Handy–Bessis bounds for a superconducting island with Josephson energy −8 cos φ − 0.2 cos 3φ

A superconducting island has H = 4n² + V in units of its charging energy e²/2C, with V = −8 cos φ − 0.2 cos 3φ. The phase φ has period 2π, and n = −i d/dφ counts Cooper pairs, with no cut-off. V has a local minimum of −8.20 at φ = 0; a local maximum of 8.20 at φ = π. Bound the lowest level, E₀.

Bounds, including derived ones, are rounded outwards (lower ones down, upper ones up). Widths come from the printed numbers.

The lowest state has no node, so cₜ = ∫ψ cos tφ dφ are the moments of a positive measure. For a test function h, (H − E)h = R with
  R = −4h″ + (−8 cos φ − 0.2 cos 3φ − E)h.
At E = E₀, ∫Rψ dφ = 0. Taking h = cos tφ gives
  −0.1cₜ₊₃ − 4cₜ₊₁ + [4t² − E]cₜ − 4cₜ₋₁ − 0.1cₜ₋₃ = 0
With c₀ = 1, in terms of E, c₁ and c₂,
  c₃ = −5E − 40c₁
  c₄ = −40 + 40c₁ − 10Ec₁ − 41c₂
  c₅ = 200E + 1559c₁ + 160c₂ − 10Ec₂
  c₆ = 1599 − 1800E + 50E² − 16000c₁ + 800Ec₁ + 1600c₂
  c₇ = −25600 − 7400E − 35161c₁ − 6800Ec₁ + 100E²c₁ − 32640c₂ + 810Ec₂

Their Toeplitz matrix must be positive. Where that fails, some h has R > 0, which the integral above forbids at E₀. At E = −7,
  h = 2 + cos φ
  h″ = −cos φ
  R = 10 − 5 cos φ − 4.1 cos 2φ − 0.4 cos 3φ − 0.1 cos 4φ
R is positive, with minimum 0.40 at φ = 0. As h > 0 too, the local energy E + R/h exceeds E, and E₀ > −7 (Barta).
At E = −4.301,
  h = 2558 + 2743 cos φ + 568 cos 2φ + 70 cos 3φ + 8 cos 4φ + cos 5φ
  h″ = −2743 cos φ − 2272 cos 2φ − 630 cos 3φ − 128 cos 4φ − 25 cos 5φ
  R = 22.958 − 23.957 cos φ + 4.568 cos 2φ + 5.47 cos 3φ − 11.892 cos 4φ + 15.501 cos 5φ − 11 cos 6φ − 0.8 cos 7φ − 0.1 cos 8φ
R is positive, with minimum 0.75 at φ = 0. Also h > 0, so E₀ > −4.301.
At E = −4.14,
  h = −31 − 35 cos φ − 7 cos 2φ − cos 3φ
  h″ = 35 cos φ + 28 cos 2φ + 9 cos 3φ
  R = 11.76 − 8.2 cos φ + 6.52 cos 2φ − 5.94 cos 3φ + 7.5 cos 4φ + 0.7 cos 5φ + 0.1 cos 6φ
R is positive, with minimum 1.8 at φ ≈ ±0.705. Here h < 0, so the local energy E + R/h is below E, and E₀ < −4.14.
At E = −4.296,
  h = −2549.3 − 2742 cos φ − 567 cos 2φ − 70 cos 3φ − 8 cos 4φ − cos 5φ
  h″ = 2742 cos φ + 2268 cos 2φ + 630 cos 3φ + 128 cos 4φ + 25 cos 5φ
  R = 23.2072 − 27.732 cos φ + 14.468 cos 2φ − 10.86 cos 3φ + 11.832 cos 4φ − 15.596 cos 5φ + 11 cos 6φ + 0.8 cos 7φ + 0.1 cos 8φ
R is positive, with minimum 0.81 at φ ≈ ±1.36. Here h < 0, so the local energy E + R/h is below E, and E₀ < −4.296.
The table has the best bounds found as more moments are used, each with an exactly checked h. Diagonalization guides the search for E. The interval's width is relative to the first excitation energy, E₁ − E₀ ≈ 7.10.

moments up to | largest parity block | E₀ | width | seconds
harmonic 4 | 3 | [−6.5, 0.1] | 0.93 | 0.03
harmonic 6 | 4 | [−4.42, −4.18] | 0.034 | 0.03
harmonic 8 | 5 | [−4.3004, −4.2964] | 5.6×10⁻⁴ | 0.04
harmonic 10 | 6 | [−4.298417, −4.298377] | 5.6×10⁻⁶ | 0.05
harmonic 12 | 7 | [−4.29839691, −4.29839666] | 3.5×10⁻⁸ | 0.04

Perturbation theory about the free island multiplies its lowest state by 1 + h₁ + h₂ + …, with
  h₁ = (360 cos φ + cos 3φ)/180
  h₂ = (133200 cos 2φ + 900 cos 4φ + cos 6φ)/259200
Its energy term vanishes at orders 3 and 5. Its partial sums, of the terms as rounded, compare with the best bounds on E₀ as follows.

order | energy term | sum | (sum − nearer bound)/(E₁ − E₀)
0 and 1 | 0 | 0 | 0.61
2 | −14401/1800 ≈ −8.00 | −8.00 | −0.52
4 | ≈ 13.89 | 5.89 | 1.4
6 | ≈ −50.91 | −45.02 | −5.7

Let E* be the lowest level for V = −4 cos φ − 0.2 cos 3φ. With test functions h,
  R = −4h″ + (−4 cos φ − 0.2 cos 3φ − E)h
  −0.1cₜ₊₃ − 2cₜ₊₁ + [4t² − E]cₜ − 2cₜ₋₁ − 0.1cₜ₋₃ = 0
  c₃ = −5E − 20c₁
  c₄ = −20 + 40c₁ − 10Ec₁ − 21c₂
  c₅ = 100E + 379c₁ + 160c₂ − 10Ec₂
At E = −1.62,
  h = 90 + 66 cos φ + 8 cos 2φ + cos 3φ
  h″ = −66 cos φ − 32 cos 2φ − 9 cos 3φ
  R = 13.7 − 5.88 cos φ + 0.36 cos 2φ + 3.62 cos 3φ − 8.6 cos 4φ − 0.8 cos 5φ − 0.1 cos 6φ
R is positive, with minimum 2.3 at φ = 0. Also h > 0, so E* > −1.62.
At E = −1.4,
  h = −103 − 80 cos φ − 10 cos 2φ − cos 3φ
  h″ = 80 cos φ + 40 cos 2φ + 9 cos 3φ
  R = 15.9 + cos φ − 4 cos 2φ + 3.2 cos 3φ + 10 cos 4φ + cos 5φ + 0.1 cos 6φ
R is positive, with minimum 3.6 at φ ≈ ±0.762. Here h < 0, so the local energy E + R/h is below E, and E* < −1.4.
Moments up to harmonic 12 put E* in [−1.52042475, −1.52042462], and E* − E₀ in [2.77797191, 2.77797229].